H at 3 bohr from a hard wall, in a magnetic field of 0.15, m = −1: a two-sided bound from Temple's inequality, and the terms that raise the lower bound

An electron moves at distance r from a nucleus of charge 1 fixed at the origin. A magnetic field of strength 0.15 is parallel to z. In the symmetric gauge, and with spin left out, it adds 0.15²/8 times the squared distance from the axis, and 0.15/2 times the angular momentum about it. A hard wall confines it to z ≥ −3. E is the lowest level with angular momentum −1 about the z axis. In atomic units
  H = −∇²/2 + V, with V = −1/r + 9(r² − z²)/3200 − 3/40.
The task is to bound E from both sides, without a basis set. Proved bounds are rounded outwards at each step, starting from unrounded values. The window and the final percentages come from the printed energies, and a number after “at most” is rounded up.

The configurations are |z| ≤ r with z ≥ −3. The lowest state is unique and has no nodes beyond those that its symmetry forces, so it is χ times a function of r and z, where χ = x − iy. As ∇²χ = 0, ∇²(χf) = χΔf, where Δf = ∇²f + 2∇χ·∇f/χ. Then
  |∇r|² = 1, |∇z|² = 1, ∇r·∇z = z/r, Δr = 4/r, Δz = 0.

Let E₁ be the next level among states of this form, or the start of their continuum if there is none. On these states (H − E)(H − E₁) ≥ 0, as no level lies between. For a trial state with mean ⟨H⟩ < E₁ and variance σ² = ⟨H²⟩ − ⟨H⟩², that gives
  ⟨H⟩ − σ²/(E₁ − ⟨H⟩) ≤ E ≤ ⟨H⟩ (Temple's inequality).
E₁ may be replaced by a proved lower bound that is still above ⟨H⟩, but not by a variational estimate, which is too high. So first bound E₁ from below.

Leaving out the wall can only lower each level. Share the kinetic energy between K = −κ∇²/2 − 1/r and L = −η²∇²/2 + 9(r² − z²)/3200 − 3/40, with κ + η² = 1.
Take K first. This is hydrogen-like, with levels −1/(2κn²), and among all states with this angular momentum about the axis there is one with n = 2 below those with n = 3. So its two lowest levels are at least K₀ = −1/(8κ) and K₁ = −1/(18κ).
Now take L. This is an oscillator with frequencies 0.075η across the axis and 0 along it, whose potential is lowest at −0.075. Motion along the axis is free, so the spectrum is continuous from its lowest point. So its two lowest levels are at least L₀ = 0.15η − 0.075 and L₁ = 0.15η − 0.075.
By Weyl's inequality, E₁ is at least K₁ + L₀ and at least K₀ + L₁. Scan η from 0 to 0.95 in steps of 0.05. Some of the results, including the best, are:
  η | K₁ + L₀ | K₀ + L₁
  0 | −0.131 | −0.200
  0.3 | −0.092 | −0.168
  0.6 | −0.072 | −0.181
  0.9 | −0.233 | −0.598
The best is η = 0.6, which proves E₁ ≥ −0.072.

So use E₁ ≥ −0.072. Now take ψ = χwP exp(−S), where w = 3 + z vanishes on the wall. For any function g,
  H(χg exp(−S)) = χ(Wg + ∇S·∇g − Δg/2) exp(−S), with W = V + ΔS/2 − |∇S|²/2.
The variance is the mean square of Hψ/ψ − ⟨H⟩, the deviation of the local energy. Each round shows how much of it lies in a few regions, but chooses its term by scanning a fixed list of 17 terms for P and 3 for S, with S limited to three terms in all. A constant in a denominator is tried at two values, and the better is used. Terms are ranked by the lower bound that they give. The best term, one of the next four, the one with the lowest ⟨H⟩ and a few drawn at random are shortlisted and optimized more thoroughly, and the best of them is kept. A large variational calculation, which is no part of the proof, is done first to set the regions and the constants, to measure gains and to judge when to stop.
The tables below are only computed. Those of the shortlists use unrounded values, and leave out near-ties with the best. For each state that is kept, P is optimized again after S is rounded, and ⟨H⟩ and σ² are enclosed by quadrature with rigorous error bounds.

Start with S = 0.6r and P = 1.
Then ⟨H⟩ ≈ −0.11367 and σ² ≤ 0.00438. Temple's correction is at most 0.00438/0.0416 ≤ 0.106, which proves −0.220 ≤ E ≤ −0.1136.

Round 1. Of four regions, which may overlap, those with the most variance are:
  region | probability | share of σ² | mean deviation there
  r < 1.9 | 6% | 13% | 0.027
  r > 6.4 | 19% | 25% | 0.047
  z < −1.1 | 2% | 46% | −0.23
With all the parameters optimized again for each shortlisted term:
  term | its coefficient | ⟨H⟩ | σ² | lower bound
  z²/r in P | 0.044 | −0.1125 | 0.00407 | −0.213
  1/(10 + r + z) in P | −31 | −0.1207 | 0.00326 | −0.188
  rz² in P | no gain (meaning under about 1% of what is left to gain)
  z⁴ in P | no gain
  r² − z² in S | 0.018 | −0.1124 | 0.00253 | −0.175
Keep r² − z² in S, although 1/(10 + r + z) in P gives a lower ⟨H⟩. Rounded, S = 0.46r + 0.018(r² − z²) and P = 1.
Then ⟨H⟩ ≈ −0.11226 and σ² ≤ 0.00253. Temple's correction is at most 0.00253/0.0402 ≤ 0.0630, which proves −0.1753 ≤ E ≤ −0.1122.

Round 2. Of four regions, which may overlap, those with the most variance are:
  region | probability | share of σ² | mean deviation there
  r < 1.9 | 4% | 13% | −0.054
  z < −1.1 | 2% | 45% | −0.20
  z > 3.9 | 25% | 13% | 0.035
With all the parameters optimized again for each shortlisted term:
  term | its coefficient | ⟨H⟩ | σ² | lower bound
  r³ in P | −0.00021 | −0.11333 | 0.00249 | −0.1736
  z in S | 0.22 | −0.12785 | 3.94×10⁻⁴ | −0.1349
  rz in P | −0.0058 | −0.11608 | 0.00235 | −0.1694
  r²z in P | −0.00031 | −0.11372 | 0.00247 | −0.1730
  z² in P | −0.0029 | −0.11330 | 0.00252 | −0.1742
  z³/r in P | −0.0048 | −0.11388 | 0.00246 | −0.1727
Keep z in S. Rounded, S = 0.44r + 0.026(r² − z²) + 0.22z and P = 1.
Then ⟨H⟩ ≈ −0.127802 and σ² ≤ 3.97×10⁻⁴. Temple's correction is at most 3.97×10⁻⁴/0.0558 ≤ 0.00712, which proves −0.13493 ≤ E ≤ −0.12780.

Round 3. Of four regions, which may overlap, those with the most variance are:
  region | probability | share of σ² | mean deviation there
  r < 1.9 | 9% | 17% | −0.011
  r > 6.4 | 6% | 10% | −0.015
  z < −1.1 | 9% | 53% | −0.001
With all the parameters optimized again for each shortlisted term:
  term | its coefficient | ⟨H⟩ | σ² | lower bound
  r²z² in P | 0.000092 | −0.128042 | 3.65×10⁻⁴ | −0.13456
  1/(3 + r + z) in P | 1.8 | −0.128382 | 1.75×10⁻⁴ | −0.13148
  z² in P | 0.012 | −0.128226 | 2.54×10⁻⁴ | −0.13274
  r² in P | 0.018 | −0.128202 | 2.37×10⁻⁴ | −0.13241
  rz in P | 0.0048 | −0.128110 | 3.55×10⁻⁴ | −0.13444
  r³ in P | 0.0012 | −0.128136 | 3.00×10⁻⁴ | −0.13348
Keep 1/(3 + r + z) in P. Rounded, S = 0.39r + 0.028(r² − z²) + 0.18z and P = 1 + 1.7/(3 + r + z).
Then ⟨H⟩ ≈ −0.128375 and σ² ≤ 1.76×10⁻⁴. Temple's correction is at most 1.76×10⁻⁴/0.0563 ≤ 0.00313, which proves −0.13151 ≤ E ≤ −0.12837.

Round 4. Of four regions, which may overlap, those with the most variance are:
  region | probability | share of σ² | mean deviation there
  r < 1.9 | 8% | 14% | −0.008
  r > 6.4 | 8% | 8% | −0.001
  z < −1.1 | 8% | 67% | 0.005
With all the parameters optimized again for each shortlisted term:
  term | its coefficient | ⟨H⟩ | σ² | lower bound
  z³/r in P | −0.0081 | −0.128337 | 1.22×10⁻⁴ | −0.13051
  z in P | 0.051 | −0.128401 | 1.69×10⁻⁴ | −0.13139
  z² in P | 0.0034 | −0.128333 | 1.74×10⁻⁴ | −0.13142
  1/(10 + r²) in P | 1.9 | −0.128352 | 1.68×10⁻⁴ | −0.13132
  r in P | −0.036 | −0.128395 | 1.71×10⁻⁴ | −0.13142
Keep z³/r in P, although z in P gives a lower ⟨H⟩. Rounded, S = 0.38r + 0.029(r² − z²) + 0.165z and P = 1 + 2/(3 + r + z) − 0.008z³/r.
Then ⟨H⟩ ≈ −0.128359 and σ² ≤ 1.23×10⁻⁴. Temple's correction is at most 1.23×10⁻⁴/0.0563 ≤ 0.00219, which proves −0.13055 ≤ E ≤ −0.12835.

Round 5. Of four regions, which may overlap, those with the most variance are:
  region | probability | share of σ² | mean deviation there
  r < 1.9 | 8% | 20% | −0.009
  r > 6.4 | 7% | 17% | −0.008
  z < −1.1 | 8% | 60% | 0.004
With all the parameters optimized again for each shortlisted term:
  term | its coefficient | ⟨H⟩ | σ² | lower bound
  r² in P | 0.0096 | −0.128462 | 8.43×10⁻⁵ | −0.12996
  z²/(10 + r) in P | 0.096 | −0.128419 | 1.00×10⁻⁴ | −0.13019
  r²z in P | 0.00056 | −0.128450 | 9.97×10⁻⁵ | −0.13022
  z² in P | 0.0066 | −0.128455 | 9.45×10⁻⁵ | −0.13013
Keep r² in P. Rounded, S = 0.42r + 0.033(r² − z²) + 0.175z and P = 1 + 1.2/(3 + r + z) − 0.01z³/r + 0.01r².
Then ⟨H⟩ ≈ −0.128442 and σ² ≤ 8.73×10⁻⁵. Temple's correction is at most 8.73×10⁻⁵/0.0564 ≤ 0.00155, which proves −0.13000 ≤ E ≤ −0.12844.
In one more round, the best term closes less than a fifth of the gap from the last table's best bound to the large calculation's E, so stop here.

The window is 0.0016 wide. The large variational calculation gives E ≈ −0.12853 and E₁ ≤ −0.015 (computed). So 94% of the window lies below E, and a better bound on E₁ could cut Temple's correction by at most 51%.